Five strictly correlated electrons in an exponential dot

In the continuous plane, five electrons have a density ρ ∝ exp(−2r). Pairs at distance d repel with w = 1/√(d² + 1). V is the least mean repulsion of any plan, a joint distribution of the 5 positions with density ρ.

Bounds on V are rounded outwards (lower ones down, upper ones up), and percentages come from the printed numbers.

A first bound uses only ∫r²ρ = 5·1.5 = 7.5. As Σ_{i<j} d² = 5Σ|r_i|² − |Σr_i|², the mean d² of the 10 pairs is at most (1/2)·7.5 = 3.75, and since w is falling and convex in d², V is at least 10 times w at that d²: V ≥ 4.58.

Upper bounds. The mean number N(r) within r is 1, 2, … at r = 0.412, 0.688, 1.01, 1.50. Cut ρ into 2000 thin annuli of equal weight, deal them into 400 equally likely configurations, optimize each one's angles and rotate it at random. Placing electrons at N(r) = t, 1 + t, 2 + t, … for 0 < t < 1 gives V ≤ 5.53008, the zigzag t, 2 − t, 2 + t, 4 − t, 4 + t gives 5.50548, and annealing the deal gives 5.50365 (4 s).

Lower bounds. Suppose w ≥ g = u(r) + u(r′) + Σ_{l≤L} K_l(r, r′) cos lθ at all radii and mutual angles θ, where each kernel K_l is positive semidefinite. Summed over all pairs and self-pairs, its term is a sum of squared multipole moments, which average at least those of ρ (zero for l > 0). So V ≥ 4∫ρu + ½∬ρρK₀ − ½Σ∫ρK_l(r, r). A semidefinite program finds g in 18 radial splines, and interval arithmetic checks it everywhere, lowering it slightly where needed. Gaps to the best plan are relative to its repulsion:
L | unknowns | V ≥ | gap | time | g at r = r′ = 0.84
0 | 171 | 4.87198 | 11% | 4 s | 0.511
1 | 342 | 5.45326 | 0.92% | 6 s | 0.638 + 0.145 cos θ
2 | 513 | 5.50128 | 0.043% | 8 s | 0.670 + 0.185 cos θ + 0.026 cos 2θ
3 | 684 | 5.50133 | 0.042% | 10 s | 0.671 + 0.186 cos θ + 0.027 cos 2θ
4 | 855 | 5.50134 | 0.042% | 12 s | 0.671 + 0.186 cos θ + 0.027 cos 2θ
Terms of g under 0.0005 in size are left out.

So 5.50134 ≤ V ≤ 5.50365. What follows is uncertified.

The bound's derivative approximates the Kantorovich potential v = δV/δρ; a trap −v would balance the repulsion. The last three columns are averages over the best plan, for an electron at r and for the count within r:
r | N(r) | ρ | v − v(2.5) | outward force | distance to nearest neighbour | count's variance
0.16 | 0.21 | 2.3 | 1.59 | 0.23 | 0.64 | 0.16
0.3 | 0.61 | 1.7 | 1.54 | 0.44 | 0.66 | 0.24
0.43 | 1.06 | 1.3 | 1.47 | 0.62 | 0.69 | 0.14
0.56 | 1.54 | 1.0 | 1.38 | 0.75 | 0.67 | 0.25
0.7 | 2.04 | 0.78 | 1.27 | 0.83 | 0.79 | 0.06
0.84 | 2.50 | 0.59 | 1.15 | 0.87 | 0.87 | 0.31
1 | 2.97 | 0.43 | 1.01 | 0.87 | 1.0 | 0.38
1.2 | 3.46 | 0.29 | 0.841 | 0.83 | 1.2 | 0.25
1.4 | 3.84 | 0.19 | 0.678 | 0.78 | 1.4 | 0.13
1.8 | 4.37 | 0.087 | 0.388 | 0.66 | 1.6 | 0.23
2.5 | 4.80 | 0.021 | 0 | 0.46 | 2.2 | 0.16

How closely the rounded series for g follow w at r = r′ = 0.84 (rounded and not yet lowered, they can slightly exceed it):
θ | w | L = 1 | L = 2 | L = 4
15° | 0.977 | 0.778 | 0.871 | 0.874
30° | 0.917 | 0.764 | 0.843 | 0.846
45° | 0.841 | 0.741 | 0.801 | 0.803
60° | 0.766 | 0.711 | 0.750 | 0.751
75° | 0.699 | 0.676 | 0.695 | 0.696
90° | 0.644 | 0.638 | 0.644 | 0.644
105° | 0.600 | 0.600 | 0.600 | 0.599
120° | 0.566 | 0.566 | 0.565 | 0.565
150° | 0.525 | 0.512 | 0.523 | 0.523
180° | 0.511 | 0.493 | 0.511 | 0.512

Each program's dual is a relaxed pair distribution. In any plan 5 + 2⟨Σ_{i<j} cos lθ⟩ is a mean square, but these distributions need to keep it nonnegative only for l ≤ L:
l | L = 1 | L = 2 | L = 4 | plan
1 | 0.4 | 0.5 | 0.5 | 0.6
2 | −9 | 1.2 | 1.1 | 0.7
3 | 14 | −1.0 | 0.7 | 1.0
4 | 13 | 18 | 18 | 14
5 | −5 | −0.8 | −0.5 | 3
6 | 7 | 6 | 7 | 3

Some of the plan's configurations, as radii and angles from the outermost, with their repulsion before rounding:
1.6 at 0°, 1.4 at 164°, 0.90 at 259°, 0.57 at 83°, 0.11 at 314°: repulsion 5.62
1.8 at 0°, 1.3 at 165°, 0.83 at 256°, 0.57 at 85°, 0.20 at 335°: repulsion 5.57
1.8 at 0°, 1.2 at 142°, 1.1 at 240°, 0.41 at 71°, 0.27 at 303°: repulsion 5.58
2.5 at 0°, 1.1 at 169°, 0.75 at 259°, 0.61 at 84°, 0.33 at 347°: repulsion 5.43
2.3 at 0°, 1.0 at 138°, 0.96 at 232°, 0.43 at 60°, 0.38 at 310°: repulsion 5.48